Exactly solvable pieces for the spin-2 Heisenberg model on the hexagonal pyrochlore lattice, J = (−1, 3/4)

Spins 2 sit on the infinite hexagonal pyrochlore lattice (corner-sharing tetrahedra on the sites of hexagonal diamond). Its 3D cell has eight sites (A1 to A6, B1, B2), and A2(1,1,0) is A2 shifted by (1,1,0) cells. Each cell's 24 bonds form two symmetry classes:
class 1, J₁ = −1: A1–A2, A1–A2(1,1,0), A1–A3, A1–A3(1,0,0), A2–A3, A2–A3(0,−1,0), A4–A5, A4–A5(0,1,0), A4–A6, A4–A6(1,1,0), A5–A6, A5–A6(1,0,0) (making sheets)
class 2, J₂ = 3/4: A1–B1(1,0,0), A1–B2, A2–B1(0,−1,0), A2–B2, A3–B1, A3–B2, A4–B1, A4–B2(0,1,1), A5–B1, A5–B2(0,0,1), A6–B1, A6–B2(−1,0,1) (making a connected net)
H = Σ J Sᵢ·Sⱼ counts each bond once, with ħ = 1. Bound the ground-state energy per site, e.

Decimal bounds are rounded outwards (lower ones down, upper ones up). Gaps and percentages come from the printed numbers.

Let cₖ be the mean of ⟨S·S⟩ over class k. The classes have 3/2 and 3/2 bonds per site, so e = −(3/2)c₁ + (9/8)c₂. An operator inequality on a small piece, averaged over its symmetry copies, constrains c₁ and c₂ in any state. Minimizing e under such constraints gives a lower bound. A piece's sites are numbered as listed, and a sum of spins shares its letter with its quantum number.

Single bonds allow −6 ≤ c₁, c₂ ≤ 4, so e ≥ −51/4, with the optimum c = (4, −6).

Stars.
(a) On the six-arm star {B1, A3, A4, A5, A6, A1(−1,0,0), A2(0,1,0)}, K = S₂+…+S₇ and T = S₁+K give S₁·K = (1/2)T(T+1) − (1/2)K(K+1) − 3, with minimum −26 at (K, T) = (12, 10) (next −24 at (11, 9), then −22 at (10, 8)). Its six bonds of class 2 give 6c₂ ≥ −26, which the last optimum's −36 violates.
By c₁ ≤ 4 and (a), e = (3/2)(−c₁) + (3/16)(6c₂) ≥ −6 − 39/8 = −87/8, now at c = (4, −13/3).

Simplices gain nothing, as c = (4, −13/3) still satisfies all 3 inequalities kept for these pieces, which aren't listed here.

Complete multipartite pieces gain nothing, as c = (4, −13/3) still satisfies the one inequality kept for these pieces: 2c₁ + 2c₂ ≥ −20, from equal weights on the square {A1, A2, A3, B2} (opposite corners first).

Pieces with weighted inner bonds.
(b) On the 7-site piece {B1, A5, A1(−1,0,0), A3, A2(0,1,0), A4, A6}, K = S₄+S₅, L = S₆+S₇, M = S₂+S₃+K+L and T = S₁+M give 2S₁·M + S₆·S₇ + S₄·S₅ = T(T+1) − M(M+1) + (1/2)L(L+1) + (1/2)K(K+1) − 18, with minimum −44 at (K, L, M, T) = (3, 3, 10, 8), (3, 4, 11, 9) and (4, 4, 12, 10) (next −43 at (2, 3, 9, 7) and (2, 4, 10, 8)), up to swapping like groups of sites. Its bonds 4–5, 6–7 (class 1) and 1–2, 1–3, 1–4, 1–5, 1–6, 1–7 (class 2), counted with their weights, give 2c₁ + 12c₂ ≥ −44, which the last optimum's −44 just meets.
They gain nothing, as c = (4, −13/3) still satisfies all 113 inequalities kept for these pieces. The others aren't listed here.

Trial states give upper bounds.
Put B1 and B2 down and A1, A2, A3, A4, A5 and A6 up in every cell. Then 0 of 12 and 12 of 12 bonds are antiparallel, so c = (4, −4) and e ≤ −21/2 = −10.5.
On each antiparallel bond, with i up and j down, now apply exp(−2iθ SˣᵢSʸⱼ), and write s = sin θ, u = cos θ. These gates commute, and a partner of spin S shortens a site's mean spin by u^(2S). Summing 2S over a site's partners gives m = 8 (A1, A2, A3, A4, A5, A6) and 24 (B1, B2). With g = uᵐ⁻¹, a gated bond's ⟨S·S⟩ is multiplied by gᵢgⱼ + s(gᵢ + gⱼ), and any other's by u^(2S) for each partner that its ends don't share:
  c₁ = 4u⁸
  c₂ = −4u³⁰ − 4su⁷ − 4su²³
At s = 0.05, c ≈ (3.9601, −4.2452) and e ≤ −10.7160.

Each row keeps the pieces above it, except in the last column. Gaps run from the exact fractions above to the −10.7160 of the gated state, relative to its magnitude.
pieces added | inequalities kept for these pieces (the strongest for each left side) | e ≥ | gap | e ≥ from these and single bonds
single bonds | 4 | −12.7500 | 19% | −12.7500
stars | 6 | −10.8750 | 1.5% | −10.8750
simplices | 3 | −10.8750 | 1.5% | −12.7500
complete multipartite pieces | 1 | −10.8750 | 1.5% | −12.7500
pieces with weighted inner bonds | 113 | −10.8750 | 1.5% | −10.8750
The last column also rests on:
  for pieces with weighted inner bonds, e = (27/16)(−c₁) + (3/32)(2c₁ + 12c₂) ≥ −27/4 − 33/8 = −87/8
Of the inequalities kept in all rows together, 120 aren't printed above, as no bound in the table needs them.

So −10.8750 ≤ e ≤ −10.7160. The gated state leaves slack 0.0399 in c₁ ≤ 4 and 0.5288 in (a). Multiplied by 3/2 and 3/16, that is 38% and 62% of the gap of 0.1590. With e ≤ −10.7160, single bonds and the lettered inequalities force c₁ ≥ 3.905; −4.334 ≤ c₂ ≤ −4.192. Separable pairs have c₂ ≥ −4, so there are entangled bonds in class 2.